A sum of squares for the cluster model in a field on an infinite three-leg ladder

Each site has a spin ½ with Pauli matrices X, Y, Z, and a string is a product of these. H is the sum of h over all shifts of the site numbers by multiples of 3. Enclose the ground-state energy per cell, e₀, for
  (a) h = −Z₁X₄Z₅Z₇ − 2Z₂Z₄X₅Z₆Z₈ − Z₃Z₅X₆Z₉ − Y₁ − Y₂ − Y₃
  (b) h = −2Z₁X₄Z₅Z₇ − 2Z₂Z₄X₅Z₆Z₈ − 2Z₃Z₅X₆Z₉ − Y₁ − 3Y₂ − Y₃

Bounds are rounded outwards (lower ones down, upper ones up). Unless stated otherwise, percentages come from the rounded numbers as printed.

(a) Giving each term its own lowest eigenvalue, e₀ ≥ −7. The aim is to write the energy as a constant plus squares A†A, whose means cannot be negative. H is unchanged by shifts. Average the ground state over them, and write ≃ between operators that then have equal means. In A†A, two strings with real coefficients leave a cross term only if they commute, and a relative factor i reverses that. Take
  A₁ = 6 − 5Z₄X₇Z₈Z₁₀ − 2Y₄ − 2Y₈ + iZ₃Z₅X₆X₉ + 2iZ₃Z₅Z₆Z₉ + 3iZ₂Z₄X₅X₆Z₈
    A₁†A₁ = 83 − 60Z₄X₇Z₈Z₁₀ − 24Y₄ − 24Y₈ + 8Y₄Y₈ + 12Z₂X₄X₅X₆Z₈ + 12Z₂Z₄X₅X₆X₈ − 4Y₆Y₉ − 12Z₂Z₃Z₄Y₅Y₆Z₈Z₉ ≃ 83 − 60Z₁X₄Z₅Z₇ − 24Y₁ − 24Y₂ + 8Y₁Y₅ + 12Z₂X₄X₅X₆Z₈ + 12Z₂Z₄X₅X₆X₈ − 4Y₃Y₆ − 12Z₂Z₃Z₄Y₅Y₆Z₈Z₉
  A₂ = 6 − 5Z₃Z₅X₆Z₉ − 3Y₆ − 2Y₉
    A₂² = 74 − 60Z₃Z₅X₆Z₉ − 36Y₆ − 24Y₉ + 12Y₆Y₉ ≃ 74 − 60Z₃Z₅X₆Z₉ − 60Y₃ + 12Y₃Y₆
  A₃ = 3Y₁ − 5Y₅ + 4iZ₃X₅X₆Z₉
    A₃†A₃ = 50 − 30Y₁Y₅ − 40Z₃Z₅X₆Z₉
  A₄ = 10 − 9Z₂Z₄X₅Z₆Z₈ − Z₃Z₅X₆Z₉ − 3Y₆ − 3iZ₂Z₄X₅Z₆X₈ − 3iZ₂X₄X₅Z₆Z₈
    A₄†A₄ = 209 − 180Z₂Z₄X₅Z₆Z₈ − 20Z₃Z₅X₆Z₉ − 60Y₆ + 18Z₂Z₃Z₄Y₅Y₆Z₈Z₉ − 54Y₈ − 54Y₄ − 18Z₂Z₄X₅X₆X₈ − 18Z₂X₄X₅X₆Z₈ + 18Y₄Y₈ ≃ 209 − 180Z₂Z₄X₅Z₆Z₈ − 20Z₃Z₅X₆Z₉ − 60Y₃ + 18Z₂Z₃Z₄Y₅Y₆Z₈Z₉ − 54Y₂ − 54Y₁ − 18Z₂Z₄X₅X₆X₈ − 18Z₂X₄X₅X₆Z₈ + 18Y₁Y₅
Let W = 3A₁†A₁ + A₂² + 2A₃†A₃ + 2A₄†A₄, and compare it with the energy term by term:
operator | coefficient in W | in 180h
Z₁X₄Z₅Z₇ | 3·(−60) = −180 | −180
Z₂Z₄X₅Z₆Z₈ | 2·(−180) = −360 | −360
Z₃Z₅X₆Z₉ | −60 + 2·(−40) + 2·(−20) = −180 | −180
Y₁ | 3·(−24) + 2·(−54) = −180 | −180
Y₂ | 3·(−24) + 2·(−54) = −180 | −180
Y₃ | −60 + 2·(−60) = −180 | −180
Y₁Y₅ | 3·8 + 2·(−30) + 2·18 = 0 | 0
Z₂X₄X₅X₆Z₈ | 3·12 + 2·(−18) = 0 | 0
Z₂Z₄X₅X₆X₈ | 3·12 + 2·(−18) = 0 | 0
Y₃Y₆ | 3·(−4) + 12 = 0 | 0
Z₂Z₃Z₄Y₅Y₆Z₈Z₉ | 3·(−12) + 2·18 = 0 | 0
1 | 3·83 + 74 + 2·50 + 2·209 = 841 | 0
So 180h ≃ W − 841. As ⟨W⟩ ≥ 0, e₀ ≥ −841/180 ≥ −4.6723.

For an upper bound, start from the uniform mixture with Z₁X₄Z₅Z₇ = Z₂Z₄X₅Z₆Z₈ = Z₃Z₅X₆Z₉ = 1, repeated every three sites. With c = cos θ and s = sin θ, U = exp(iθG/2) has U†PU = cP + i·sPG if P anticommutes with G. Apply U, with all its repeats, in turn for
  G = Z₂Z₄X₅X₆Z₈, c₁ = 40/41, s₁ = 9/41
  G = Z₂X₄X₅Z₆Z₈, c₂ = 40/41, s₂ = 9/41
Only products of the fixed strings have nonzero means in the starting state, so ⟨Z₁X₄Z₅Z₇⟩ = c₂³ = 64000/68921, ⟨Z₂Z₄X₅Z₆Z₈⟩ = c₁c₂ = 1600/1681, ⟨Z₃Z₅X₆Z₉⟩ = c₁³ = 64000/68921, ⟨Y₁⟩ = c₁s₂ = 360/1681, ⟨Y₂⟩ = 0, ⟨Y₃⟩ = s₁c₂ = 360/1681. This gives ⟨h⟩ = −64000/68921 − 2·(1600/1681) − 64000/68921 − 360/1681 − 360/1681 ≤ −4.1891.

Hence −4.6723 ≤ e₀ ≤ −4.1891, a gap of 12% of the trial energy's depth below the spectrum's mean (at 0). A ring of 12 sites gives −4.274 (uncertified). Of the unrounded lower bound's slack in that ring, in shares rounded to add up, the squares in turn hold 33%, 9%, 33%, 25%.

(b) Term by term, e₀ ≥ −11. Average as before. Take
  A₁ = 4Z₁X₄Z₅Z₇ − 5Z₂Z₄X₅Z₆Z₈ − 2iZ₂Z₄X₅X₆Z₈
    A₁†A₁ = 45 − 40Z₁Z₂Y₄Y₅Z₆Z₇Z₈ − 20Y₆ ≃ 45 − 40Z₁Z₂Y₄Y₅Z₆Z₇Z₈ − 20Y₃
  A₂ = 10 − 10Z₃Z₅X₆Z₉ − 4Y₅ − 5iX₃Z₅X₆Z₉
    A₂†A₂ = 241 − 200Z₃Z₅X₆Z₉ − 80Y₅ − 100Y₃ − 40X₃X₅X₆Z₉ ≃ 241 − 200Z₃Z₅X₆Z₉ − 80Y₂ − 100Y₃ − 40X₃X₅X₆Z₉
  A₃ = 2Z₄X₇Z₈Z₁₀ + 4Y₄ − 10Y₅ + Y₇ + 2Y₈ + 8iZ₃X₅X₆Z₉
    A₃†A₃ = 189 − 40Z₄Y₅X₇Z₈Z₁₀ − 80Y₄Y₅ + 8Y₄Y₇ + 16Y₄Y₈ − 20Y₅Y₇ − 40Y₅Y₈ − 160Z₃Z₅X₆Z₉ + 4Y₇Y₈ ≃ 189 − 40Z₁Y₂X₄Z₅Z₇ − 76Y₁Y₂ + 8Y₁Y₄ + 16Y₁Y₅ − 20Y₂Y₄ − 40Y₂Y₅ − 160Z₃Z₅X₆Z₉
  A₄ = 9 − 4Z₁X₄Z₅Z₇ − 4Z₂Z₄X₅Z₆Z₈ − Y₂ − 2Y₄ − 4Y₅ + iX₃Z₅X₆Z₉
    A₄†A₄ = 135 − 72Z₁X₄Z₅Z₇ − 72Z₂Z₄X₅Z₆Z₈ − 18Y₂ − 36Y₄ − 72Y₅ + 32Z₁Z₂Y₄Y₅Z₆Z₇Z₈ + 8Z₁Y₂X₄Z₅Z₇ + 4Y₂Y₄ + 8Y₂Y₅ + 16Y₄Y₅ + 8X₃X₅X₆Z₉ ≃ 135 − 72Z₁X₄Z₅Z₇ − 72Z₂Z₄X₅Z₆Z₈ − 90Y₂ − 36Y₁ + 32Z₁Z₂Y₄Y₅Z₆Z₇Z₈ + 8Z₁Y₂X₄Z₅Z₇ + 4Y₂Y₄ + 8Y₂Y₅ + 16Y₁Y₂ + 8X₃X₅X₆Z₉
Let W = 4A₁†A₁ + A₂†A₂ + A₃†A₃ + 5A₄†A₄:
operator | in W | in 180h
Z₁X₄Z₅Z₇ | 5·(−72) = −360 | −360
Z₂Z₄X₅Z₆Z₈ | 5·(−72) = −360 | −360
Z₃Z₅X₆Z₉ | −200 − 160 = −360 | −360
Y₁ | 5·(−36) = −180 | −180
Y₂ | −80 + 5·(−90) = −530 | −540
Y₃ | 4·(−20) − 100 = −180 | −180
Z₁Z₂Y₄Y₅Z₆Z₇Z₈ | 4·(−40) + 5·32 = 0 | 0
X₃X₅X₆Z₉ | −40 + 5·8 = 0 | 0
Z₁Y₂X₄Z₅Z₇ | −40 + 5·8 = 0 | 0
Y₁Y₂ | −76 + 5·16 = 4 | 0
Y₁Y₄ | 8 | 0
Y₁Y₅ | 16 | 0
Y₂Y₄ | −20 + 5·4 = 0 | 0
Y₂Y₅ | −40 + 5·8 = 0 | 0
1 | 4·45 + 241 + 189 + 5·135 = 1285 | 0
So 180h ≃ W − 1285 − 10Y₂ − 4Y₁Y₂ − 8Y₁Y₄ − 16Y₁Y₅. As ⟨W⟩ ≥ 0 and no string's mean exceeds 1 in size, e₀ ≥ (−1285 − 10 − 4 − 8 − 16)/180 = −7.35.

For an upper bound, start from the uniform mixture with Z₁X₄Z₅Z₇ = Z₂Z₄X₅Z₆Z₈ = Z₃Z₅X₆Z₉ = 1, repeated every three sites. Apply U, with all its repeats, for
  G = Z₁X₄X₅Z₇, c₁ = 24/25, s₁ = 7/25
Then ⟨Z₁X₄Z₅Z₇⟩ = ⟨Z₃Z₅X₆Z₉⟩ = c₁ = 24/25, ⟨Z₂Z₄X₅Z₆Z₈⟩ = c₁³ = 13824/15625, ⟨Y₁⟩ = ⟨Y₃⟩ = 0, ⟨Y₂⟩ = s₁ = 7/25. This gives ⟨h⟩ = −2·(24/25) − 2·(13824/15625) − 2·(24/25) − 3·(7/25) ≤ −6.4494.

Hence −7.35 ≤ e₀ ≤ −6.4494, a gap of 14% of the trial energy's depth below the spectrum's mean (at 0). A ring of 12 sites gives −6.608. The squares hold 22%, 13%, 16%, 24%, and the leftover terms 25%.